Is there a bond in the 3pπ state of BLi⁷⁺?

An electron in ℝ³ has H = −½Δ − 5/r_A − 3/r_B in atomic units, with A and B fixed R apart. In ξ = (r_A+r_B)/R and η = (r_B−r_A)/R, the level that becomes 3p in the united atom, 3pπ, has axial angular momentum m = 1, one node in ξ and no node in η. With its energy E(R), does W = E + 15/R have a well, or dip under its limit at infinite R?

Bounds are rounded outwards (lower ones down, upper ones up), with distances after "good to" rounded up. The percentage and the limit on t come from the printed numbers, and are rounded down.

At large R, 3pπ becomes A's n = 3 parabolic state with n₁ = 1, n₂ = 0, at −25/18. There W ≈ −25/18 + 12/R + 27/(10R²) + 27/(25R³) (uncertified), which repels at long range through the charges 3 and 4 of the fragments.

With E = −2p²/R², 2r_Ar_B(H−E) is the sum of X = −∂(ξ²−1)∂ + 1/(ξ²−1) + p²(ξ²−1) − 8Rξ on ξ > 1 and Y = −∂(1−η²)∂ + 1/(1−η²) + p²(1−η²) − 2Rη on |η| < 1. X's second eigenvalue α and Y's lowest β grow with p and cancel at the level, so 3pπ lies above a trial energy exactly when α + β > 0 there. On Laguerre and Legendre series, X and Y are diagonal plus a sum of squares. Dropping the squares beyond a cut gives exact floors under α and β, and zeroing the coefficients beyond it gives ceilings. At R = 50, cuts at N Laguerre and L Legendre terms give:
N | L | W ≥ | W ≤ | above −25/18?
3 | 12 | −1.706 | −1.023 | undecided
3 | 14 | −1.438 | −1.092 | undecided
3 | 16 | −1.252 | −1.127 | yes
3 | 18 | −1.175 | −1.141 | yes
3 | 20 | −1.154 | −1.146 | yes
3 | 23 | −1.149 | −1.147 | yes

By the virial theorem the product RE falls as R grows, with slope −⟨−½Δ⟩. So a floor under E at R keeps W ≥ −25/18 inwards as far as (RE + 15)/(−25/18). From R = 50:
E(50) ≥ −1.45, so RW ≥ 50×(−1.45) + 15 = −57.5, good to 41.4.
E(41.4) ≥ −1.46, so RW ≥ 41.4×(−1.46) + 15 = −45.444, good to 32.8.
E(32.8) ≥ −1.48, so RW ≥ 32.8×(−1.48) + 15 = −33.544, good to 24.2.
E(24.2) ≥ −1.51, so RW ≥ 24.2×(−1.51) + 15 = −21.542, good to 15.6.
E(15.6) ≥ −1.58, so RW ≥ 15.6×(−1.58) + 15 = −9.648, good to 7.
E(7) ≥ −1.77, so RW ≥ 7×(−1.77) + 15 = 2.61, which isn't negative.
These 6 steps (60 ms) prove W ≥ −25/18 for all R ≤ 50. They exclude neither a well above −25/18 nor one beyond 50. The 12/R alone would allow steps of 12/(25/18) ≈ 8.64; the first is 8.6, and the shortest but the last 8.6.

At R = 50, E ≤ −1.4478 lies at least 0.0589 under −25/18, which is at least 19.6% of the repulsion 15/50. Multiplying both charges by t and dividing R by t multiplies E by t² and the repulsion by t³, so 3pπ would dip under its limit for t < 0.196.